The low levels of He₂H⁴⁺ as a bent triatomic

Nuclei 1–3, of charges 2, 1, 2, are fixed in the xy plane with R₁₂ = 1.2, R₂₃ = 1.8 and an angle of 120° at 2, which the x axis bisects. An electron in ℝ³, at distances r₁, r₂, r₃ from them, has H = −½Δ − 2/r₁ − 1/r₂ − 2/r₃ in atomic units. Which levels lie below −1.62, and in what order?

Bounds are rounded outwards (lower ones down, upper ones up). Gaps come from the printed bounds.

The point group is Cs, and no two sites are equivalent. Its 2 symmetry sectors are named here by a function that belongs to each, about the centroid, (s) being the invariant one. The second level of (s) is called 2(s). One s orbital on each of the 3 sites spans 3×(s), and the 9 p orbitals span 6×(s) and 3×(z).

The table gives the distances Rᵢⱼ and, from their unrounded values, the potential of the other charges Zⱼ and ⟨H⟩ (rounded up) in each nucleus's own 1s orbital.
site | to 1 | to 2 | to 3 | Σ Zⱼ/Rᵢⱼ | 1s energy
1 | 0 | 1.2 | 2.62 | 1.60 | −3.57
2 | 1.2 | 0 | 1.8 | 2.78 | −2.86
3 | 2.62 | 1.8 | 0 | 1.32 | −3.31

By Birman–Schwinger, the levels below −(1.8)²/2 are as many as the eigenvalues above 1.8 of Σ ZᵢPᵢₙ/n, where Zᵢ is site i's charge and Pᵢₙ projects on its shell n of Sturmians (hydrogen orbitals with exponent 1.8) in the inner product of −½Δ + 1.62. Past shell N, replacing 1/n by 0 can only lower that count, and by 1/(N+1) only raise it. The larger count is finite once 5/(N+1) < 1.8, from N = 2 on. Interval arithmetic gives these numbers of levels in each sector, and of states in all:
N | (s) | (z) | states | time
2 | 2–9 | 0–2 | 2–11 | 8 ms
3 | 3–6 | 0–1 | 3–7 | 7 ms
4 | 3–4 | 1 | 4–5 | 10 ms
6 | 4 | 1 | 5 | 30 ms
So exactly 5 states, not counting spin, lie below −1.62.

Moving the exponent from 1.8 until a count changes encloses each level E.
level | N=4 (60 ms) | N=8 (0.3 s) | N=12 (3.0 s) | functions | last gap/(−E)
1(s) | [−3.92, −3.45] | [−3.759, −3.683] | [−3.740, −3.712] | 1092 | 0.8%
2(s) | [−3.59, −2.90] | [−3.37, −3.24] | [−3.332, −3.290] | 1092 | 1%
3(s) | [−2.43, −1.96] | [−2.269, −2.194] | [−2.250, −2.224] | 1092 | 1%
4(s) | [−1.87, −1.56] | [−1.811, −1.782] | [−1.8043, −1.7952] | 1092 | 0.5%
1(z) | [−1.864, −1.772] | [−1.8423, −1.8363] | [−1.8412, −1.8398] | 858 | 0.08%
Of 4 pairs of levels in different sectors, these columns order 3, 4 and 4. N = 12 proves 1(s) < 2(s) < 3(s) < 1(z) < 4(s).

The first excitation, to 2(s), costs between 0.380 and 0.450.

With all lengths times 2, N = 12 gives 1(s) in [−2.86, −2.73], 2(s) in [−2.73, −2.58], 3(s) in [−1.835, −1.812], 1(z) in [−1.2878, −1.2827] and 4(s) in [−1.347, −1.334]. So on the way 1(z) crosses 4(s).